Free energy of the three-species Widom–Rowlinson gas on the square lattice

The infinite square lattice has a site at each integer (x,y). Bonds join sites that differ by (1,0) or (0,1). Each site is empty (0, with n = 0) or holds a particle a, b or c (n = 1). cᵢⱼ is 1 for two particles of different species and otherwise 0. The Boltzmann weight has a factor (1 − cᵢⱼ) for each bond and 2^nᵢ for each site. Z sums these weights on a box of N sites with free boundaries. Bound p = lim (ln Z)/N, which is −βf per site.

Bounds are rounded outwards (lower ones down, upper ones up). Gaps and percentages come from the printed numbers, unless stated otherwise.

Give the states 0, a, b, c independent probabilities (1/3, 0, 2/3, 0) on every site, which breaks no exclusion. By Gibbs–Bogoliubov, p is at least any state's entropy plus its mean log weight, here 0.63651 + (2/3) ln 2, so p ≥ 1.0986.

Order the sites by y, then x, and write the weight as a product of one factor W per site, which depends on that site and on a few earlier ones, its shield. Summing over the last site turns its W into a number R(shield), and so on backwards, so each site multiplies Z by between min R and max R. Moving a positive factor from some sites in one W to their translates in another leaves p unchanged, and can make R more even. Site 0 is the origin, and its shield is the first k of 1, 2, … = (−1,0), (0,−1), (1,−1), (2,−1), (3,−1), (−2,0), (4,−1), (−3,0), (5,−1). Shield states are listed up to permuting the species. States that break an exclusion within the shield cannot occur, and are left out.

With nothing moved, only the sites that interact with site 0 matter.
W = (1 − c₀₁)(1 − c₀₂) · 2^n₀, so R(00) = 1 + 3×2 = 7, R(0a) = R(a0) = R(aa) = 1 + 2 = 3, R(ab) = 1.
Hence 1 ≤ e^p ≤ 7, and 0.000 ≤ p ≤ 1.946.

At k = 2, move factors from 1 to 0 and 2 to 0.
W = (1 − c₀₁)(1 − c₀₂) · 2^n₀ · (3/5)^(2n₀ − n₁ − n₂), so R(00) = 1 + 3×18/25 = 79/25, R(0a) = R(a0) = 5/3 + 6/5 = 43/15, R(aa) = 25/9 + 2 = 43/9, R(ab) = 25/9.
Hence 25/9 ≤ e^p ≤ 43/9, and 1.021 ≤ p ≤ 1.564.

At k = 3, move factors from 1 to 0; 2 to 0 and 1,2 to 0,3.
With the exclusion already obeyed on 2–3, W = (1 − c₀₁)(1 − c₀₂) · 2^n₀ · (7/12)^(c₀₃ − c₁₂ + 2n₀ − n₀n₃ − n₁ + n₁n₂ − n₂), so R(000) = 1 + 3×49/72 = 73/24, R(00a) = 1 + 7/6 + 2×49/72 = 127/36, R(0aa) = R(a0a) = R(aaa) = 12/7 + 2 = 26/7, R(ab0) = R(abb) = 144/49, and otherwise R = 121/42.
Hence 121/42 ≤ e^p ≤ 26/7, and 1.058 ≤ p ≤ 1.313.

Next, arbitrary moved factors are optimized for each side separately, the lower one by a local search. The upper bound is then the Markov entropy decomposition, which replaces the entropy per site by that of a site given its shield. Gaps are relative to Δ ≈ 1.16, the midpoint of the best bounds.
k | shield states | p ≥ | p ≤ | gap/Δ | time
2 | 5 | 1.098 | 1.387 | 25% | 0.2 s
3 | 11 | 1.121 | 1.211 | 7.8% | 0.2 s
4 | 27 | 1.129 | 1.193 | 5.5% | 0.3 s
5 | 67 | 1.131 | 1.188 | 4.9% | 0.3 s
6 | 159 | 1.140 | 1.172 | 2.8% | 0.5 s
7 | 411 | 1.142 | 1.169 | 2.3% | 1 s
8 | 1,099 | 1.147 | 1.164 | 1.5% | 6 s
9 | 2,907 | 1.148 | 1.162 | 1.2% | 3 s

Adding (1,−1) at k = 3 divides the gap by 3.2, while adding (3,−1) at k = 5 removes 11% of it. The table's lower bounds first beat the product state's at k = 3. The Bethe approximation, 1.1261, lies 1.9% of Δ below the best lower bound. At k = 7, the upper bound is 1.946 with nothing moved, 1.387 with one-site factors, 1.191 with pairs, 1.170 with triples and 1.169 with four-site factors, as with all factors. Leaving one site that doesn't interact with site 0 out of the k = 7 shield raises the unrounded upper bound by these shares of Δ: (1,−1) 11%, (2,−1) 3.4%, (3,−1) 1.6%, (−2,0) 1.6%, (4,−1) 0.23%.

The local distribution that attains the k = 9 upper bound has, uncertified, ⟨nᵢ⟩ = 0.537, against 0.667 in the product state. With the weight 2^(nᵢ) changed to w^(nᵢ), w = 3/2 gives p ≤ 1.018 and w = 8/3 gives p ≤ 1.330. As p is convex in ln w, with slope ⟨nᵢ⟩, chords to p ≥ 1.148 prove 0.45 ≤ ⟨nᵢ⟩ ≤ 0.64, averaged over sites. For the entropy s = p − ⟨nᵢ⟩ ln(2) that means 0.70 ≤ s ≤ 0.86, out of ln 4 = 1.386.